23 spin-polarized electrons on Haldane's sphere at 2l = 43 with Coulomb repulsion in graphene's n = 1 level

N = 23 spin-polarized electrons share the 44 orbitals of one Landau level on a sphere, a finite shell with l = 43/2. That is one flux quantum below the value 2l = 2 N − 2 of the composite-fermion liquid ν = 1/2 state. With n_m the number of pairs of angular momentum 2l − m (m odd), and Haldane's pseudopotentials V_m as coefficients,
H = 0.5153 n₁ + 0.3113 n₃ + 0.2411 n₅ + 0.2058 n₇ + 0.1836 n₉ + 0.1681 n₁₁ + 0.1567 n₁₃ + 0.1479 n₁₅ + 0.1409 n₁₇ + 0.1352 n₁₉ + 0.1305 n₂₁ + 0.1266 n₂₃ + 0.1234 n₂₅ + 0.1207 n₂₇ + 0.1184 n₂₉ + 0.1166 n₃₁ + 0.1151 n₃₃ + 0.1139 n₃₅ + 0.1129 n₃₇ + 0.1123 n₃₉ + 0.1118 n₄₁ + 0.1117 n₄₃.
These are the rounded values for 1/r (in units of e²/εℓ) in graphene's n = 1 level (equal parts of n = 0 and n = 1), with r the chord in magnetic lengths ℓ and radius √21. There is no neutralizing background. Bound the ground-state energy E.

Bounds are rounded outwards (lower ones down, upper ones up), and the certificate's constant down. Gaps come from the printed numbers.

The 22 numbers n_m ≥ 0 sum to 253. Spread evenly over the pair states they give 51.280, the mean energy of all 2.0×10¹² states. The occupations 10000111111110000000001111111111000000011110 of the L_z orbitals give E ≤ 49.252. An unrestricted determinant (1 s) gives E ≤ 49.015. Gaps to the best upper bound are given as shares of the 2.265 gained below that mean.

Minimizing ⟨H⟩ over mean n_m, under conditions that every state obeys, bounds E from below. The rank-k density multipole has the square G_k = 23 + 2 Σ R_k(m) n_m ≥ 0, where the 6j symbol in R_k(m) = 44(−1)^m{43/2 43/2 43−m; 43/2 43/2 k} makes it a polynomial in x = (43 − m)(44 − m)/967.5 − 1: R₁ = x, R₂ = (1935 x² + 2 x − 645)/1288. The 21 holes form h_m = n_m − (1/22) w_m ≥ 0 pairs in a channel of w_m states, so n₁ ≥ 85/22, n₃ ≥ 81/22, n₅ ≥ 7/2 and so on.
With G₁ alone, the minimum 39.522 has n₁₃ ≈ 239.11 and n₁₅ ≈ 13.89, where R₁ ≈ −0.039, −0.161 and G₁ = 0. Dually, with rounded multipliers, every V_m ≥ 0.1594 + 0.0722 R₁, and Σ R_k n_m ≥ −11.5, so E ≥ 253·0.1594 − 11.5·0.0722 ≥ 39.497.
With G₁ and G₂ alone, the minimum 43.027 has n₇ ≈ 47.77, n₉ ≈ 142.88 and n₄₃ ≈ 62.35, where R₂ ≈ −0.287, −0.421, 1.000 and G₁ = G₂ = 0. Dually, again with rounded multipliers, every V_m ≥ 0.1771 + 0.1103 R₁ + 0.0449 R₂, so E ≥ 253·0.1771 − 11.5·0.1552 ≥ 43.021.
With G₁, …, G₃ alone, the minimum 45.376 has n₅ ≈ 93.46, n₇ ≈ 35.70, n₂₃ ≈ 67.21 and n₂₅ ≈ 56.63, where R₃ ≈ −0.423, −0.434, 0.398, 0.296 and G₁ = G₂ = G₃ = 0.
With G₁, …, G₄ alone, the minimum 46.610 has n₃ ≈ 30.01, n₅ ≈ 71.04, n₁₇ ≈ 39.68, n₁₉ ≈ 85.49 and n₄₃ ≈ 26.78, where R₄ ≈ −0.418, −0.345, 0.122, −0.071, 1.000 and G₁ = G₂ = G₃ = G₄ = 0.
Each row gives the bound, and the multipole that its minimum violates most, both from unrounded n_m.
conditions | E ≥ | gap | worst multipole | time
G_k, k ≤ 1 | 39.522 | 419% | G₂ = −228 | 1 ms
G_k, k ≤ 2 | 43.027 | 264% | G₃ = −234 | 2 ms
G_k, k ≤ 3 | 45.376 | 161% | G₄ = −146 | 3 ms
G_k, k ≤ 4 | 46.610 | 106% | G₅ = −132 | 4 ms
G_k, k ≤ 5 | 47.203 | 80% | G₆ = −80 | 6 ms
G_k, k ≤ 6 | 47.375 | 72% | G₁₅ = −92 | 7 ms
G_k, k ≤ 8 | 47.521 | 66% | G₂₇ = −47 | 10 ms
G_k, k ≤ 10 | 47.521 | 66% | G₂₇ = −47 | 20 ms
G_k, k ≤ 12 | 47.530 | 66% | G₁₆ = −25 | 20 ms
G_k, k ≤ 16 | 47.597 | 63% | G₁₇ = −49 | 30 ms
G_k, k ≤ 20 | 47.654 | 60% | G₂₉ = −21 | 70 ms
G_k, k ≤ 28 | 47.654 | 60% | G₂₉ = −25 | 0.1 s
G_k, k ≤ 43 | 47.659 | 60% | all ≥ 0 | 0.4 s
all G_k, holes | 47.665 | 60% | all ≥ 0 | 0.4 s
Onsager's choice, subtracting the potential's own multipole expansion, gives 47.514 (gap 66%).

A rounded certificate for the full linear program subtracts
0.0978 G₁ + 0.07907 G₂ + 0.05652 G₃ + 0.03397 G₄ + 0.01591 G₅ + 0.00483 G₆ + 0.002 G₁₃ + 0.00413 G₁₄ + 0.00595 G₁₅ + 0.00608 G₁₆ + 0.00459 G₁₇ + 0.00313 G₁₈ + 0.00077 G₁₉ + 0.00021 G₂₉ + 0.00025 G₃₂ + 0.00039 G₃₉ + 0.00301 h₇ + 0.00064 h₁₉ + 0.0012 h₃₁ + 0.00122 h₃₃ + 0.00047 h₃₅
from H, leaving the constant −7.244496 and pair energies ≥ 0.217020. So E ≥ 253·0.217020 − 7.244496 ≥ 47.661. The best trial state's excess of 1.354 over that sits, by unrounded values, in G₃ (20%), G₄ (19%), G₂ (16%), G₅ (11%), G₁ (7%) and G₆ (4%), with the other 23% in smaller terms. The unrounded certificate, which isn't printed, proves the stronger 47.665.

For cubic O, O†O + OO† has no three-body part, so it constrains the n_m too. Its positivity for O = a†a†a† (T1: 60 blocks up to 7×7, 0.1 s) gives 48.052 (gap 43%). Adding O = a†a†a (T2: 64 blocks up to 22×22, 0.7 s) gives 48.274 (gap 33%). In all, 48.274 ≤ E ≤ 49.015, with the lower bound from the run with T2, whose own certificate isn't printed.

The mean n_m for m ≤ 19 at each optimum, and the structure factor from all the unrounded n_m (uncertified):
m | x | spread evenly | linear program | + T1, T2 | best trial
1 | 0.87 | 22.73 | 4.28 | 9.96 | 14.28
3 | 0.70 | 21.66 | 47.41 | 33.17 | 27.15
5 | 0.53 | 20.59 | 17.29 | 21.88 | 22.35
7 | 0.38 | 19.52 | 3.32 | 14.85 | 16.09
9 | 0.23 | 18.45 | 17.72 | 16.27 | 16.85
11 | 0.09 | 17.38 | 22.25 | 19.21 | 19.48
13 | −0.04 | 16.31 | 33.12 | 19.33 | 19.46
15 | −0.16 | 15.24 | 15.24 | 17.19 | 16.67
17 | −0.27 | 14.17 | 8.22 | 14.22 | 13.24
19 | −0.38 | 13.10 | 2.23 | 12.03 | 11.20
G_k/23 for k = 1, …, 12, linear program: 0, 0, 0, 0, 0, 0, 0.16, 4.32, 1.34, 0.91, 1.07, 0.34.
+ T1, T2: 0.00, 0.02, 0.07, 0.14, 0.24, 0.39, 1.27, 1.62, 1.18, 0.91, 0.70, 0.54.
Best trial: 0.04, 0.12, 0.21, 0.32, 0.42, 0.51, 0.76, 1.51, 0.72, 0.69, 0.62, 0.57.

Adding ⟨H⟩ ≤ 49.015 and extremizing each quantity proves that every ground state has 9.79 ≤ ⟨n₁⟩ ≤ 17.66, 12.71 ≤ ⟨n₃⟩ ≤ 35.58, 3.46 ≤ ⟨G₈⟩ ≤ 63.11 and G₁ ≤ 7.87. As L(L + 1) = 483.75 G₁, its angular momentum is L ≤ 121/2, out of a possible 483/2.